Seven quantum particles joined as a network of 10 bonds: bounds from springs

Seven distinguishable particles of mass 1 move in the two-dimensional continuum at zero total momentum. They are bonded along 12, 16, 23, 27, 34, 37, 45, 56, 57, 67, and H = Σpᵢ²/2mᵢ + Σ_bonds v(r), with ħ = 1. Bound the ground-state energy E for v = √r and v = r⁴.

Bounds are rounded outwards (lower ones down, upper ones up), and the constants in their formulas in the safe direction. Percentages come from the printed numbers.

If the kinetic energy is at least Σap², with each p conjugate to its bond, then E is at least the sum of the lowest levels e(a) of ap² + v. The naive split divides each particle's 1/2m equally among its bonds. Any springs kr²/2 on the bonds give a split that wastes nothing: if their ground state has ⟨r²⟩ = D on a bond, then a = kD²/2 and p = Σₗ⟨rₗ·r⟩pₗ/⟨r²⟩ (optimized Hall–Post). In the tables D, a and e are rounded down in turn, and sums count each bond of a row. For k = 1 the normal modes' z = ω² solve (z − 2)(z − 4)(z² − 6z + 6)(z² − 8z + 14) = 0, and are 1.27, 2, 2.59, 4, 4.73, 5.41, so Σω = ΣD ≈ 10.65.
bonds | naive a | D | a
12, 16, 34, 45 | 1/4 + 1/6 = 5/12 | 1.14277 | 0.65296
23, 56 | 1/6 + 1/6 = 1/3 | 1.05022 | 0.55148
27, 37, 57, 67 | 1/6 + 1/8 = 7/24 | 0.99472 | 0.49473

For v = √r, scaling gives e(a) ≥ 1.51575 a^(1/5). The best springs obey k ∝ 1/D^(3/4), solved by iteration (0.06 s) and rounded.
bond | naive e | e at k = 1 | tuned k | D | a | e
12 (×4) | 1.272 | 1.39188 | 0.87 | 1.21171 | 0.63868 | 1.38574
23 (×2) | 1.216 | 1.34565 | 0.95 | 1.07612 | 0.55006 | 1.34496
27 (×4) | 1.184 | 1.31674 | 1 | 1.00752 | 0.50754 | 1.32349
Summing over bonds gives E ≥ 12.256 (naive), 13.52578 (k = 1) and 13.52684 (tuned k). Parabolas α + 0.327 kr²/2 that touch v lie above it, so envelope theory gives Σα + Σω ≤ 8.835 + 10.292 × √0.327, and E ≤ 14.721. A Gaussian with variances sD has ⟨H⟩ ≤ 2.5729/s + 11.040 s^(1/4), so E ≤ 13.608 at s = 0.945. Write it as exp(−ρ²/4s). Any function of this hyperradius ρ sees at most −0.85764∇² + 6.0263 √ρ in 12 dimensions, the operator that reproduces those terms, so E ≤ 13.590.
Thus 13.52684 ≤ E ≤ 13.590. Relative to the best upper bound, the three splits fall short by 9.8%, 0.47% and 0.46%, and the envelope misses by 8.3%. Tuning the springs closes 2% of the gap left at k = 1.

For v = r⁴, scaling gives e(a) ≥ 2.34482 a^(2/3). The best springs obey k ∝ D, solved by iteration (0.06 s) and rounded.
bond | naive e | e at k = 1 | tuned k | D | a | e
12 (×4) | 1.308 | 1.76482 | 1 | 1.15195 | 0.66349 | 1.78374
23 (×2) | 1.127 | 1.57687 | 0.94 | 1.08481 | 0.55310 | 1.57995
27 (×4) | 1.031 | 1.46674 | 0.9 | 1.03777 | 0.48463 | 1.44671
Summing over bonds gives E ≥ 11.610 (naive), 16.07998 (k = 1) and 16.08170 (tuned k). Parabolas α + 2.77 kr²/2 that touch v lie below it, so envelope theory gives Σα + Σω ≥ −4.320 + 10.383 × √2.77, and E ≥ 12.960. A Gaussian with variances sD has ⟨H⟩ ≤ 2.5959/s + 95.757 s², so E ≤ 16.332 at s = 0.238. Functions of its hyperradius see at most −0.86530∇² + 0.56999 ρ⁴ in 12 dimensions, so E ≤ 16.256.
Thus 16.08170 ≤ E ≤ 16.256. Relative to the best upper bound, the three splits fall short by 29%, 1.1% and 1.1%, and the envelope misses by 20%. Tuning the springs closes under 1% of the gap left at k = 1.